Randomly cut springs in a harmonic two-leg ladder: the zero-point energy

Atoms of mass 1 on the infinite two-leg ladder have one displacement x each. A site has 2 leg bonds and 1 rung bond. A bond costs ½K(x_i − x_j)², with K = 2 (leg) and 1 (rung), and each site has a tether 4x². Independently, with probability 1/2, each leg bond is removed.
Bound the quantum ground-state energy per atom, e, with ħ = 1.

Bounds and ranges, including those in percent, are rounded outwards (lower ends down, upper ends up). Gaps and other percentages come from the printed bounds.

Let ξ = 1 or 0 be the factor on a leg bond's stiffness, so that ξ_k = ⟨ξᵏ⟩ = 1/2 for every k ≥ 1. With D the force-constant matrix in mass-weighted coordinates, e = ½ tr √D per atom. This is 1.790393 to 1.790394 if every ξ = 1, and 1.497676 to 1.497677 if every ξ = 0. It is jointly concave in the ξ's and, as a trace norm, jointly convex in their square roots. By Jensen's inequality, the uniform crystal with ξ = 1/2 gives e ≤ 1.6531, and that with ξ = 1/4 = ⟨√ξ⟩² gives e ≥ 1.5781. Raising one ξ lowers D^(−1/2), and with it the slope of e in any other, so e is also concave in the probability. Two pure domains thus give e ≥ 1/2 × 1.790393 + 1/2 × 1.497676 ≥ 1.6440.

At most μ₀ = 1 mode per atom can have ω > 0. The moments μ_k = tr Dᵏ per atom are sums over closed walks on the springs. Staying on one has the weight K(1/m_i + 1/m_j), and stepping to another at the same atom ±K/m (a tether is a spring with one end fixed). Using one leg bond j times brings a factor ξ_j:
μ₁ = 9 + 4ξ₁ = 11
μ₂ = 82 + 72ξ₁ + 16ξ₂ + 8ξ₁² = 128
μ₃ = 756 + 984ξ₁ + 432ξ₂ + 216ξ₁² + 64ξ₃ + 96ξ₁ξ₂ = 1574
μ₄ = 7048 + 12096ξ₁ + 7840ξ₂ + 3968ξ₁² + 2304ξ₃ + 3456ξ₁ξ₂ + 256ξ₄ + 512ξ₁ξ₃ + 288ξ₂² + 64ξ₁²ξ₂ = 20360

Now 2e sums ω over the modes, and μ_k sums ω²ᵏ. By Hölder's inequality, e ≤ ½√(μ₀μ₁) ≤ 1.6584 and e ≥ ½√(μ₁³/μ₂) ≥ 1.6123. Polynomials that are nonnegative for ω ≥ 0 and have no odd power beyond ω, summed over the modes, do better:
(ω − 3)²(ω − 4)²(ω² + 14ω + 61) = ω⁶ − 62ω⁴ + 2245ω² − 8232ω + 8784 ≥ 0, so 16464e ≤ 8784μ₀ + 2245μ₁ − 62μ₂ + μ₃, or e ≤ 1.6471.
ω(ω − 3)²(ω − 4)²(61ω³ + 854ω² + 4309ω + 8232) = 61ω⁸ − 3194ω⁶ + 64621ω⁴ − 762480ω² + 1185408ω ≥ 0, so 2370816e ≥ 762480μ₁ − 64621μ₂ + 3194μ₃ − 61μ₄, or e ≥ 1.6455.

Such polynomials with n double roots need the moments up to μ_2n, and the best roots are Gauss nodes. The moments are exact, from an expansion in the fluctuations of ξ with the listed number of terms.
n | μ_2n/μ_(2n−1) | terms | e ≥ | e ≤ | gap/upper bound | seconds from n − 1 to n
2 | 12.9 | 35 | 1.64585 | 1.64700 | 0.070% | 0.002
3 | 14.0 | 123 | 1.646815 | 1.646852 | 0.0022% | 0.002
4 | 14.8 | 398 | 1.646847 | 1.646849 | 0.00012% | 0.005
In all, 1.646847 ≤ e ≤ 1.646849.

The random mixture lies 0.171% to 0.172% above two pure domains. At other probabilities, with n = 12:
probability | μ₁ | μ₂ | e ≥ | e ≤ | excess over domains
0.1 | 12.6 | 167.68 | 1.762139 | 1.762140 | 0.057% to 0.058%
0.25 | 12 | 152.5 | 1.719330 | 1.719331 | 0.123% to 0.124%
0.75 | 10 | 104.5 | 1.572960 | 1.572961 | 0.133% to 0.135%
0.9 | 9.4 | 90.88 | 1.527956 | 1.527957 | 0.065% to 0.067%